Ground-state phase diagram of the lattice gas on the chain

The infinite chain has a site at every integer x, and R is the distance between two sites. Each site has an occupation n = 0 or 1, and H = Σ V nᵢnⱼ + Σ Y nᵢnⱼnₖnₗ − Σ μ nᵢ, counting each pair once, with couplings labelled by symmetry class. Y acts on every image of the straight row −1, 0, 1, 2 (1 per site).

class | R² | example | pairs per site
1 | 1 | 0 to 1 | 1
2 | 4 | 0 to 2 | 1

Bound the ground-state energy per site, E₀, for all real V₁, V₂, Y and μ.

With spatial averages θ = ⟨n⟩, P = ⟨nᵢnⱼ⟩ and U = ⟨nᵢnⱼnₖnₗ⟩, the energy per site is E = −μθ + V₁P₁ + V₂P₂ + YU. An inequality that holds in every state of a small cluster can be averaged over all the cluster's symmetry images. That makes it a linear constraint on these moments in any configuration, periodic or not. Below, a, b, c, … are the values on a cluster's sites, in order, and brackets give the classes of their pairs.

On the pair a at 0, b at 2 [in class 2], L₁ = ⟨(1−a)(1−b)⟩ = 1 − 2θ + P₂ ≥ 0.
On the pair 0, 1 [in class 1], L₂ = ⟨(1−a)(1−b)⟩ = 1 − 2θ + P₁ ≥ 0.
On the straight row a at 0, b at 1, c at 2 [ab, bc in class 1; ac in 2], the integer N = a−b+c has ⟨N⟩ = θ and ⟨N²⟩ = 3θ − 4P₁ + 2P₂, so N(N−1) ≥ 0 gives L₃ = θ − 2P₁ + P₂ ≥ 0.
On the straight row a at −1, b at 0, c at 1, d at 2 [ac, bd in class 2; abcd in U], ⟨ac(1−d) + abd(1−c) + acd(1−b) + bd(1−a)⟩ = 2P₂ − 2U, so L₄ = P₂ − U ≥ 0.
On the straight row a at −1, b at 0, c at 1, d at 2 [ab, cd in class 1; abcd in U], ⟨cd(1−b) + ab(1−d) + abd(1−c) + bcd(1−a)⟩ = 2P₁ − 2U, so L₅ = P₁ − U ≥ 0.
On the straight row a at −1, b at 0, c at 1, d at 2 [ab, bc, cd in class 1; abcd in U], L₆ = ⟨c(1−b)(1−d) + bc(1−a)(1−d) + b(1−a)(1−c)⟩ = 2θ − 3P₁ + U ≥ 0.
On the straight row a at −1, b at 0, c at 1, d at 2, add these lines, whose means follow the arrows:
  a + b + c + d → 4θ
  −(ab + cd) → −2P₁
  −2(ac + bd) → −4P₂
  2abcd → 2U
Over 2⁴ states the least sum is 0, so L₇ = 2θ − P₁ − 2P₂ + U ≥ 0.
On the straight row a at −1, b at 0, c at 1, d at 2 [ab, bc, cd in 1; ac, bd in 2; abcd in U], ⟨(1−b)(1−c)(1−d) + abc(1−d) + bcd(1−a) + (1−a)(1−b)(1−c)⟩ = 2 − 6θ + 4P₁ + 2P₂ − 2U, so L₈ = 1 − 3θ + 2P₁ + P₂ − U ≥ 0.

These, with the obvious U ≥ 0, enclose a polytope with 8 vertices. As E is linear, its least value at a vertex bounds E₀ from below.

vertex | k with Lₖ = 0 | θ | P₁ | P₂ | U | E
I | 1, 2, 3, 4, 5, 6, 7, 8 | 1 | 1 | 1 | 1 | V₁ + V₂ + Y − μ
II | 3, 4, 5, 6, 7 | 0 | 0 | 0 | 0 | 0
III | 2, 5, 7, 8 | 1/2 | 0 | 1/2 | 0 | (V₂ − μ)/2
IV | 1, 2, 8 | 2/3 | 1/3 | 1/3 | 0 | (V₁ + V₂ − 2μ)/3
V | 4, 5, 8 | 1/3 | 0 | 0 | 0 | −μ/3
VI | 1, 2, 6, 7 | 3/4 | 1/2 | 1/2 | 0 | (2V₁ + 2V₂ − 3μ)/4
VII | 1, 3, 4, 8 | 1/2 | 1/4 | 0 | 0 | (V₁ − 2μ)/4
VIII | 1, 3, 6 | 3/5 | 2/5 | 1/5 | 0 | (2V₁ + V₂ − 3μ)/5

Periodic structures realize these:
I: the full lattice.
II: the empty lattice.
III: particles only where x ≡ 0 mod 2 (2-site cell).
IV: vacancies only where x ≡ 0 mod 3 (3-site cell).
V: particles only where x ≡ 0 mod 3 (3-site cell).
VI: vacancies only where x ≡ 0 mod 4 (4-site cell).
VII: particles only where x ≡ 0, 1 mod 4 (4-site cell).
VIII: vacancies only where x ≡ 0, 1 mod 5 (5-site cell).

As all 8 are realized, the bound is always exact. A realized vertex is a ground state wherever no adjacent vertex (in brackets) is lower, for example:
VI: 2V₁ + 2V₂ + 4Y ≥ μ (I), 3μ ≥ 2V₁ + 2V₂ (II), μ ≥ 2V₁ (III), μ ≥ 2V₁ + 2V₂ (IV), 3μ ≥ 2V₁ + 6V₂ (VIII).
VII: 3V₁ + 4V₂ + 4Y ≥ 2μ (I), 2μ ≥ V₁ (II), V₁ + 4V₂ ≥ 2μ (IV), 2μ ≥ 3V₁ (V), 3V₁ + 4V₂ ≥ 2μ (VIII).
VIII: 3V₁ + 4V₂ + 5Y ≥ 2μ (I), 3μ ≥ 2V₁ + V₂ (II), 2V₁ + 6V₂ ≥ 3μ (VI), 2μ ≥ 3V₁ + 4V₂ (VII).

The last table starts from the box in which each moment has its own range, and admits the Lₖ by cluster size. It counts the region's vertices and those that a structure realizes. The searches whose results were kept took 0.05 s, with candidate clusters and inequalities already listed.

inequalities | vertices | realized | relative volume
none | 16 | 2 | 152
up to 2 sites | 16 | 2 | 101
up to 3 sites | 14 | 3 | 41.1
up to 4 sites | 8 | 8 | 1.00